Ising model on the breathing pyrochlore lattice, with J₁, J₂, J₃ and J₅

The infinite breathing pyrochlore lattice has sites (0,0,0), (2,2,0), (2,0,2), (0,2,2), repeated with periods (5,5,0), (5,0,5) and (0,5,5), with metric R² = x² + y² + z². Each site has a spin σ = ±1, and H = Σ J σᵢσⱼ, counting each pair once, with couplings labelled by symmetry class.

class | R² | example | pairs per site
1 | 8 | (0,0,0) to (2,2,0) | 3/2
2 | 18 | (−3,−3,0) to (0,0,0) | 3/2
3 | 38 | (0,0,0) to (5,−3,2) | 6
5 | 58 | (7,−3,0) to (0,0,0) | 3

Bound the ground-state energy per site, E₀, for (J₁, J₂, J₃, J₅) = (3, 1, −1, −1), (5, −2, −1, 1), (6, −3, 1, 1), (8, 9, 7, −4) and (12, 6, 2, −3).

With spatial averages C = ⟨σᵢσⱼ⟩, the energy per site is E = (3/2)J₁C₁ + (3/2)J₂C₂ + 6J₃C₃ + 3J₅C₅. An inequality that holds in every state of a small cluster can be averaged over all the cluster's symmetry images. That makes it a linear constraint on these moments in any configuration, periodic or not. Below, a, b, c, … are the values on a cluster's sites, in order, and brackets give the classes of their pairs. Each step adds a constraint that the last optimum violates, and minimizes E again. The steps were picked from a wider search, with the final certificate known.

For (3, 1, −1, −1), E = (9/2)C₁ + (3/2)C₂ − 6C₃ − 3C₅. Term by term, E ≥ −15 at the moments (C₁, C₂, C₃, C₅) = (−1, −1, 1, 1).
On the triangle a (0,0,0), b (2,2,0), c (5,−3,2) [ab in class 1; ac, bc in 3], ⟨(a+b−c)²⟩ = 3 + 2C₁ − 4C₃ ≥ 1, as the sum is odd, so L₁ = 1 + C₁ − 2C₃ ≥ 0. It was −2 at the last optimum; now linear programming gives E ≥ −9 at (−1, −1, 0, 1).
On the triangle a (7,−3,0), b (0,0,0), c (2,0,2) [bc in 1; ac in 3; ab in 5], (b+c−a)² ≥ 1 gives L₂ = 1 + C₁ − C₃ − C₅ ≥ 0. It was −1; now E ≥ −6 at (−1, −1, 0, 0).
On (−3,0,−3), (−3,−3,0), (0,0,0) [all pairs in class 2], (a+b+c)² ≥ 1 gives L₃ = 1 + 3C₂ ≥ 0. It was −2; now E ≥ −5 at (−1, −1/3, 0, 0).
The certificate is E + 5 = (3/2)L₁ + 3L₂ + (1/2)L₃, in which no term is negative. From above, a search of periodic cells suggests σ = −1 only where 2x + z ≡ 0, 1, 2, 7, 9, 14, 15, 16 mod 20 (16-site cell). Per cell 16 of 24, 16 of 24, 32 of 96 and 16 of 48 pairs are antiparallel, and the moments are (−1/3, −1/3, 1/3, 1/3), so E₀ = −5.
Relative to the ordering energy (a uniformly random configuration’s energy minus this one’s), 5, the gap went 200%, 80%, 20%, 0, and dropping one constraint reopens it to 60% (L₁), 60% (L₂) or 20% (L₃). The simpler choice of σ = +1 everywhere has moments (1, 1, 1, 1), so the certificate's nonzero term is L₃ = 4, and it lies (1/2)·4 = 2 above the lower bound.

For (5, −2, −1, 1), E = (15/2)C₁ − 3C₂ − 6C₃ + 3C₅. With L₁ to L₃, E ≥ −27/2 at (−1, 1, 0, −1).
On (−3,−3,0), (0,0,0), (2,0,2) [bc in 1; ab in 2; ac in 3], (b+c−a)² ≥ 1 gives L₄ = 1 + C₁ − C₂ − C₃ ≥ 0. It was −1; now E ≥ −21/2 at (−1, 0, 0, −1).
On (0,0,0), (2,2,0), (2,0,2) [all pairs in class 1], (a+b+c)² ≥ 1 gives L₅ = 1 + 3C₁ ≥ 0. It was −2; now E ≥ −17/2 at (−1/3, 1/3, 1/3, −1).
On (5,2,−3), (7,−3,0), (0,0,0) [ab, ac in 3; bc in 5], (b+c−a)² ≥ 1 gives L₆ = 1 − 2C₃ + C₅ ≥ 0. It was −2/3; now E ≥ −15/2 at (−1/3, 2/3, 0, −1).
On the sites of L₂, (a+b+c)² ≥ 1 gives L₇ = 1 + C₁ + C₃ + C₅ ≥ 0. It was −1/3; now E ≥ −43/6 at (−1/3, 5/9, 1/9, −7/9).
On a (−3,2,−5), b (−3,0,−3), c (0,0,0), d (2,2,0), e (−5,5,0) [ab, cd in 1; bc in 2; ac, ae, bd, be in 3; ad, ce in a further class 4, with R² = 50; de in 5], ⟨(c+d+e−a−b)²⟩ = 5 + 4C₁ − 2C₂ − 8C₃ + 2C₅ ≥ 1, so L₈ = 2 + 2C₁ − C₂ − 4C₃ + C₅ ≥ 0. It was −4/9; now E ≥ −13/2 at (−1/3, 2/3, 0, −2/3).
On a (0,−3,−3), b (−3,0,−3), c (−3,−3,0), d (0,0,0), e (2,2,0), f (2,0,2), g (0,2,2) [de, df, dg, ef, eg, fg in 1; ab, ac, ad, bc, bd, cd in 2; ae, af, be, bg, cf, cg in 3; ag, bf, ce in a further class 4′, with R² = 50], ⟨(a−b−c+2d+e+f+2g)²⟩ = 13 + 26C₁ − 6C₂ − 8C₃ ≥ 1, so L₉ = 6 + 13C₁ − 3C₂ − 4C₃ ≥ 0. It was −1/3; now E ≥ −129/20 at (−3/10, 7/10, 0, −7/10).
On (0,0,0), (−3,7,0), (−5,0,5) [ac in 4; ab in 5; bc in a further class 7, with R² = 78], (a+b−c)² ≥ 1 gives 1 + C₅ − C₄ − C₇ ≥ 0. On a (7,−3,0), b (0,0,0), c (2,2,0), d (2,0,2), e (0,2,2) [bc, bd, be, cd, ce, de in 1; ad in 3; ac in 4; ab in 5; ae in 7], ⟨(a+b+c+d+e)²⟩ = 5 + 12C₁ + 2C₃ + 2C₅ + 2C₄ + 2C₇ ≥ 1, so 2 + 6C₁ + C₃ + C₅ + C₄ + C₇ ≥ 0. Adding these two cancels C₄ and C₇ and leaves L₁₀ = 3 + 6C₁ + C₃ + 2C₅ ≥ 0. It was −1/5; now E ≥ −51/8 at (−1/4, 3/4, 0, −3/4).
The certificate is E + 51/8 = (51/32)L₄ + (27/32)L₇ + (45/32)L₈ + (3/8)L₁₀. Take σ = −1 only at (−3,0,−3), (−3,−3,0), (0,0,0), (−8,2,0), (−5,5,0), (−8,0,2), (0,2,2), (−3,5,2), (5,7,2), (2,−3,5), (−5,0,5), (−3,2,5), (0,5,5), (2,7,5), (5,2,7), (2,5,7), with periods (10,10,0), (10,0,10), (0,10,10) (32-site cell). Per cell 30 of 48, 6 of 48, 96 of 192 and 84 of 96 pairs are antiparallel, which matches the optimum, so E₀ = −51/8.
Relative to the ordering energy, 51/8, the gap went 112%, 65%, 33%, 18%, 12%, 2.0%, 1.2%, 0, and dropping one constraint reopens it to 4.5% (L₄), 2.8% (L₇), 7.6% (L₈) or 1.2% (L₁₀). As C₃ = (1/4)L₄ + (1/4)L₇ − (1/4)L₈, any configuration within ε of E₀ has −(8/45)ε ≤ C₃ ≤ (8/27)ε.

For (6, −3, 1, 1), E = 9C₁ − (9/2)C₂ + 6C₃ + 3C₅. With L₁ to L₁₀, E ≥ −25/2 at (−1/3, 1, −1, 1/3).
On the sites of L₆, (a+b+c)² ≥ 1 gives L₁₁ = 1 + 2C₃ + C₅ ≥ 0. It was −2/3; now E ≥ −21/2 at (−1/3, 1, −1, 1).
On a (−3,0,−3), b (−5,2,−3), c (0,0,0), d (2,2,0), e (−3,7,0), f (−3,5,2) [ab, cd, ef in 1; ac in 2; ad, bc, be, bf, cf, df in 3; af, de in 4; ae, bd, ce in 5], ⟨(b+2c+d+e+f−a)²⟩ = 9 + 4C₁ − 4C₂ + 12C₃ + 4C₅ ≥ 1, so L₁₂ = 2 + C₁ − C₂ + 3C₃ + C₅ ≥ 0. It was −4/3; now E ≥ −279/32 at (−5/16, 13/16, −1/8, −1/2).
On a (0,−3,−3), b (7,0,−3), c (5,−5,0), d (0,0,0), e (2,2,0), f (5,−3,2), add these lines, whose means follow the arrows:
  cf + de → 2C₁
  −ad → −C₂
  ac + bc + be + bf + df + ef → 6C₃
  bd + ce → 2C₅
Over 2⁶ states the least sum is −3, so L₁₃ = 3 + 2C₁ − C₂ + 6C₃ + 2C₅ ≥ 0. It was −3/16; now E ≥ −17/2 at (−1/3, 1, −1/3, 1/3).
The certificate is E + 17/2 = 3L₄ + L₅ + (3/2)L₁₃. Take σ = −1 only where 2x + z ≡ 0, 2, 5, 11, 14, 16, 17, 19 mod 20 (16-site cell). Per cell 16 of 24, 0 of 24, 64 of 96 and 16 of 48 pairs are antiparallel, which matches the optimum, so E₀ = −17/2.
Relative to the ordering energy, 17/2, the gap went 47%, 24%, 2.6%, 0, and dropping one constraint reopens it to 4.1% (L₄) or 2.6% (L₁₃). Dropping just L₅ costs nothing. For general couplings the multipliers are 9J₅ − 6J₃ on L₄, (J₁ + 4J₃ − 8J₅)/2 on L₅, 3J₅/2 on L₁₃ and (12J₃ − 3J₂ − 21J₅)/2 on (1 − C₂). Varying J₂ alone, the proof holds for J₂ ≤ −3.

For (8, 9, 7, −4), E = 12C₁ + (27/2)C₂ + 42C₃ − 12C₅. With L₁ to L₁₃, E ≥ −109/2 at (1/3, −1/3, −1, 1).
On (−5,2,−3), (0,0,0), (−3,5,2) [all pairs in class 3], (a+b+c)² ≥ 1 gives L₁₄ = 1 + 3C₃ ≥ 0. It was −2; now E ≥ −69/2 at (−1/3, −1/3, −1/3, 1).
On (0,−3,−3), (7,−3,0), (0,0,0) [ac in 2; ab, bc in 5], (a−b+c)² ≥ 1 gives L₁₅ = 1 + C₂ − 2C₅ ≥ 0. It was −4/3; now E ≥ −53/2 at (−1/3, −1/3, −1/3, 1/3).
On a (0,−3,−3), b (0,0,0), c (2,2,0), d (5,−3,2), e (2,0,2) [bc, be, ce in 1; ab, de in 2; ac, ae, bd, cd in 3; ad in 4], ⟨(a+b+c+d+e)²⟩ = 5 + 6C₁ + 4C₂ + 8C₃ + 2C₄ ≥ 1, so 2 + 3C₁ + 2C₂ + 4C₃ + C₄ ≥ 0. On a (0,−3,−3), b (7,0,−3), c (7,−3,0), d (0,0,0), e (2,2,0) [de in 1; ad, bc in 2; ae, be in 3; ce in 4; ab, ac, bd, cd in 5], ⟨(a−b−c+d+e)²⟩ = 5 + 2C₁ + 4C₂ − 8C₅ − 2C₄ ≥ 1, so 2 + C₁ + 2C₂ − 4C₅ − C₄ ≥ 0. Adding these two cancels C₄ and leaves 4 + 4C₁ + 4C₂ + 4C₃ − 4C₅ ≥ 0, or L₁₆ = 1 + C₁ + C₂ + C₃ − C₅ ≥ 0. It was −1/3; now E ≥ −45/2 at (−1/3, −1/3, −1/3, 0).
On a (−3,0,−3), b (−3,−3,0), c (0,0,0), d (−5,−3,2), e (0,2,2) [bd, ce in 1; ab, ac, bc in 2; ad, ae, be, cd in 3; de in 4], ⟨(a+b+c+d+e)²⟩ = 5 + 4C₁ + 6C₂ + 8C₃ + 2C₄ ≥ 1, so 2 + 2C₁ + 3C₂ + 4C₃ + C₄ ≥ 0. On a (−3,2,−5), b (−3,0,−3), c (0,0,0), d (2,2,0), e (−3,7,0) [ab, cd in 1; bc in 2; ac, bd in 3; ad, ae, de in 4; be, ce in 5], ⟨(a+b+c+d−e)²⟩ = 5 + 4C₁ + 2C₂ + 4C₃ − 4C₅ − 2C₄ ≥ 1, so 2 + 2C₁ + C₂ + 2C₃ − 2C₅ − C₄ ≥ 0. Adding these two cancels C₄ and leaves 4 + 4C₁ + 4C₂ + 6C₃ − 2C₅ ≥ 0, or L₁₇ = 2 + 2C₁ + 2C₂ + 3C₃ − C₅ ≥ 0. It was −1/3, but (0, −1/3, −1/3, 1/3) still reaches −45/2.
On a (−3,0,−3), b (−3,−3,0), c (0,0,0), d (−5,−3,2), e (0,2,2) [bd, ce in 1; ab, ac, bc in 2; ad, ae, be, cd in 3; de in 4], ⟨(a+b+c+d+e)²⟩ = 5 + 4C₁ + 6C₂ + 8C₃ + 2C₄ ≥ 1, so 2 + 2C₁ + 3C₂ + 4C₃ + C₄ ≥ 0. On a (0,−3,−3), b (7,0,−3), c (7,−3,0), d (0,0,0), e (2,2,0) [de in 1; ad, bc in 2; ae, be in 3; ce in 4; ab, ac, bd, cd in 5], ⟨(a−b−c+d+e)²⟩ = 5 + 2C₁ + 4C₂ − 8C₅ − 2C₄ ≥ 1, so 2 + C₁ + 2C₂ − 4C₅ − C₄ ≥ 0. Adding these two cancels C₄ and leaves L₁₈ = 4 + 3C₁ + 5C₂ + 4C₃ − 4C₅ ≥ 0. It was −1/3; now E ≥ −89/4 at (−1/6, −1/6, −1/3, 1/3).
The certificate is E + 89/4 = (19/2)L₁₄ + (33/4)L₁₆ + (3/4)L₁₇ + (3/4)L₁₈. Take σ = −1 only at (0,2,−8), (−5,0,−5), (−3,2,−5), (0,5,−5), (2,7,−5), (−3,−3,0), (0,0,0), (2,2,0), (0,10,0), (−8,0,2), (0,2,2), (0,−3,7), (−3,0,7), (2,5,7), (0,7,7), (2,0,12), with periods (5,−5,0), (10,10,0), (5,5,20) (32-site cell). Per cell 28 of 48, 28 of 48, 128 of 192 and 32 of 96 pairs are antiparallel, which matches the optimum, so E₀ = −89/4.
Relative to the ordering energy, 89/4, the gap went 145%, 55%, 19%, 1.1%, 1.1%, 0, and dropping one constraint reopens it to 52% (L₁₄), 4.1% (L₁₆), 1.1% (L₁₇) or 1.1% (L₁₈). For general couplings the multipliers are (4J₃ − J₁ − J₂ − 2J₅)/2 on L₁₄, (9J₁ − 15J₂ − 24J₅)/4 on L₁₆, (3J₁ + 3J₂ + 12J₅)/4 on L₁₇ and (3J₂ − 3J₁)/4 on L₁₈. Varying J₅ alone, the proof holds for −17/4 ≤ J₅ ≤ −21/8.

For (12, 6, 2, −3), E = 18C₁ + 9C₂ + 12C₃ − 9C₅. With L₁ to L₁₈, E ≥ −13 at (−1/3, 0, −1/3, 1/3).
On a (5,0,−5), b (2,−5,−3), c (0,−3,−3), d (7,0,−3), e (5,2,−3), f (5,−5,0), g (7,−3,0), k (0,0,0), l (2,2,0), m (5,−3,2), o (2,0,2), add:
  5(fm + ko) + 3(fg + gm + kl + lo) + 2(ad + ae + bc + de) → 30C₁
  4(bf + ck + mo) + 3(dg + el) → 18C₂
  4(bm + co) + 3(fo + km) + 2(bg + bk + cf + cl) + df + dm + ek + eo + go + lm − 2(ab + ac) → 24C₃
  −2(am + ao + be + cd + dk + ef) → −12C₅
  2(bo + cm + fk) − (do + em) − 2(af + ak) → 0, in class 4
Over 2¹¹ states the least sum is −20, so L₁₉ = 10 + 15C₁ + 9C₂ + 12C₃ − 6C₅ ≥ 0. It was −1, but (−1/3, 1/3, −1/3, 2/3) still reaches −13.
On a (2,−3,−5), b (5,0,−5), c (2,−5,−3), d (0,−3,−3), e (7,0,−3), f (5,2,−3), g (5,−5,0), k (7,−3,0), l (0,0,0), m (2,2,0), o (0,−8,2), p (−3,−5,2), r (5,−3,2), s (2,0,2), t (0,−5,5), add:
  3(cd + gr + ls) + 2(ac + ad + gk + kr + lm + ms) + be + bf + ef → 24C₁
  2(ab + cg + dl + ek + fm + rs) → 12C₂
  bc + bd + co + dp + eg + er + fl + fs + go + lp + rt + st → 12C₃
  −(br + bs + cf + de + el + fg) − 2(ar + as + cm + dk + gm + kl) → −18C₅
  cp + do + gt + lt + or + ps − (ak + am + cs + dr + gl + km) → 0, in class 4
Over 2¹⁵ states the least sum is −18, so L₂₀ = 3 + 4C₁ + 2C₂ + 2C₃ − 3C₅ ≥ 0. It was −1/3; now E ≥ −62/5 at (−1/3, 1/5, −1/3, 7/15).
On a (−5,0,−5), b (−3,2,−5), c (0,5,−5), d (−3,0,−3), e (−5,2,−3), f (2,5,−3), g (0,7,−3), k (0,0,0), l (2,2,0), m (−5,5,0), o (−3,7,0), p (−5,−3,2), r (−8,0,2), s (2,0,2), t (0,2,2), u (−3,5,2), v (−5,7,2), w (−5,0,5), add:
  6(bd + be + de + kl + kt + lt + mo + mu + ou) + 5(cf + cg + fg) + 2(ab + ad + ae + ks + ls + mv + ov + st + uv) → 87C₁
  6(bc + dk + em + fl + go + tu) → 36C₂
  2(bf + bg + bk + bm + cd + ce + cl + co + dl + dm + dt + ek + eo + eu + fk + fo + ft + gl + gm + gu + ku + lu + mt + ot) → 48C₃
  −(ap + ar + ps + rv + sw + vw) − 2(bt + bu + ct + cu + dg + do + ef + el + fm + gk + ko + lm) → −30C₅
Over 2¹⁸ states the least sum is −51, so L₂₁ = 17 + 29C₁ + 12C₂ + 16C₃ − 10C₅ ≥ 0. It was −4/15; now E ≥ −506/41 at (−37/123, 19/123, −1/3, 59/123).
On a cluster of 19 sites, optimized weights (not listed), checked on all 2¹⁹ states, give L₂₂ = 109 + 163C₁ + 78C₂ + 112C₃ − 78C₅ ≥ 0. It was −112/41; now E ≥ −1010/83 at (−79/249, −23/249, −41/249, 101/249).
The certificate is E + 1010/83 = (37/166)L₁₉ + (63/83)L₂₀ + (15/332)L₂₁ + (21/332)L₂₂. Take σ = −1 only at (0,2,−8), (2,5,−3), (0,7,−3), (0,0,0), (−8,2,0), (−3,7,0), (2,0,2), (0,5,5), with periods (5,0,5), (5,10,−5), (−5,10,5) (16-site cell). Per cell 16 of 24, 16 of 24, 48 of 96 and 16 of 48 pairs are antiparallel, and the moments are (−1/3, −1/3, 0, 1/3), so −1010/83 ≤ E₀ ≤ −12. The gap, (21/332)·(8/3) = 14/83, comes from L₂₂ = 8/3. The search did not close it.
Relative to the ordering energy, 12, the gap went 8.3%, 8.3%, 3.3%, 2.8%, 1.4%, and dropping one constraint widens it to 1.6% (L₁₉), 1.8% (L₂₀) or 2.8% (L₂₂). Dropping another loses only 0.044% (L₂₁) of that energy. The simpler choice of σ = −1 only where z ≡ 0 mod 5 (4-site cell) has moments (−1/3, −1/3, −1/3, −1/3), so the certificate's nonzero terms are L₂₀ = 4/3, L₂₁ = 4/3 and L₂₂ = 52/3, and it lies (63/83)·(4/3) + (15/332)·(4/3) + (21/332)·(52/3) = 180/83 above the lower bound.

The searches whose results were kept took 5 s.